Testing the pair occupations of four fermion modes

Let pᵢ = ⟨nᵢ⟩ and pᵢⱼ = ⟨nᵢnⱼ⟩, in percent. Does any state, with any mixture of particle numbers, have these values?
  (a) p₁ = 44, p₂ = 46, p₃ = 56, p₄ = 62, p₁₂ = 12, p₁₃ = 24, p₁₄ = 16, p₂₃ = 28, p₂₄ = 20, p₃₄ = 36
  (b) p₁ = 52, p₂ = 30, p₃ = 78, p₄ = 40, p₁₂ = 10, p₁₃ = 42, p₁₄ = 24, p₂₃ = 30, p₂₄ = 0, p₃₄ = 30
  (c) p₁ = 40, p₂ = 45, p₃ = 55, p₄ = 55, p₁₂ = 20, p₁₃ = 40, p₁₄ = 0, p₂₃ = 30, p₂₄ = 25, p₃₄ = 15
  (d) p₁ = 55, p₂ = 55, p₃ = 60, p₄ = 55, p₁₂ = 45, p₁₃ = 55, p₁₄ = 35, p₂₃ = 45, p₂₄ = 45, p₃₄ = 35

(a) A two-body density matrix must obey the N-representability conditions D, G and Q. Their diagonal parts say that a pair's four outcomes have nonnegative probabilities, pᵢⱼ, pᵢ − pᵢⱼ, pⱼ − pᵢⱼ and 100 − pᵢ − pⱼ + pᵢⱼ:
modes | both | first only | second only | neither
1 2 | 12 | 32 | 34 | 22
1 3 | 24 | 20 | 32 | 24
1 4 | 16 | 28 | 46 | 10
2 3 | 28 | 18 | 28 | 26
2 4 | 20 | 26 | 42 | 12
3 4 | 36 | 20 | 26 | 18
For three modes, the unknown ⟨nᵢnⱼnₖ⟩ cancels between opposite outcomes. All three agree with probability 100 − pᵢ − pⱼ − pₖ + pᵢⱼ + pᵢₖ + pⱼₖ (the T1 condition), and i alone differs with pᵢ − pᵢⱼ − pᵢₖ + pⱼₖ (T2):
modes | agree | each alone differs
1 2 3 | 18 | 36, 30, 16
1 2 4 | −4 | 36, 30, 38
1 3 4 | 14 | 40, 12, 34
2 3 4 | 20 | 34, 12, 34

The negative entry for modes 1, 2 and 4 rules them out. In another form, X = n₁ + n₂ + n₄ − 1 is a whole number, so X(X − 1)/2 ≥ 0. As n² = n, its mean in percent would be
  100 − p₁ − p₂ − p₄ + p₁₂ + p₁₄ + p₂₄ = 100 − 44 − 46 − 62 + 12 + 16 + 20 = −4,
so no state has these values.

(b) For pairs:
modes | both | first only | second only | neither
1 2 | 10 | 42 | 20 | 28
1 3 | 42 | 10 | 36 | 12
1 4 | 24 | 28 | 16 | 32
2 3 | 30 | 0 | 48 | 22
2 4 | 0 | 30 | 40 | 30
3 4 | 30 | 48 | 10 | 12
For triples:
modes | agree | each alone differs
1 2 3 | 22 | 30, 32, 16
1 2 4 | 12 | 18, 44, 26
1 3 4 | 26 | 16, 30, 28
2 3 4 | 12 | 30, 18, 40

All pass, and a mixture of occupations has these values: 12% 0000, 16% 0011, 20% 0110, 10% 1001, 18% 1010, 14% 1011, 10% 1110.

(c) For pairs:
modes | both | first only | second only | neither
1 2 | 20 | 20 | 25 | 35
1 3 | 40 | 0 | 15 | 45
1 4 | 0 | 40 | 55 | 5
2 3 | 30 | 15 | 25 | 30
2 4 | 25 | 20 | 30 | 25
3 4 | 15 | 40 | 40 | 5
For triples:
modes | agree | each alone differs
1 2 3 | 50 | 10, 35, 5
1 2 4 | 5 | 45, 0, 50
1 3 4 | 5 | 15, 0, 80
2 3 4 | 15 | 5, 35, 45

All pass, and a mixture of occupations has these values: 5% 0000, 25% 0001, 5% 0011, 15% 0101, 10% 0111, 20% 1010, 20% 1110.

(d) For pairs:
modes | both | first only | second only | neither
1 2 | 45 | 10 | 10 | 35
1 3 | 55 | 0 | 5 | 40
1 4 | 35 | 20 | 20 | 25
2 3 | 45 | 10 | 15 | 30
2 4 | 45 | 10 | 10 | 35
3 4 | 35 | 25 | 20 | 20
For triples:
modes | agree | each alone differs
1 2 3 | 75 | 0, 20, 5
1 2 4 | 60 | 20, 0, 20
1 3 4 | 55 | 0, 5, 40
2 3 4 | 55 | 0, 25, 20

All pass, and a mixture of occupations has these values: 20% 0000, 10% 0001, 5% 0010, 10% 0101, 10% 1010, 10% 1110, 35% 1111.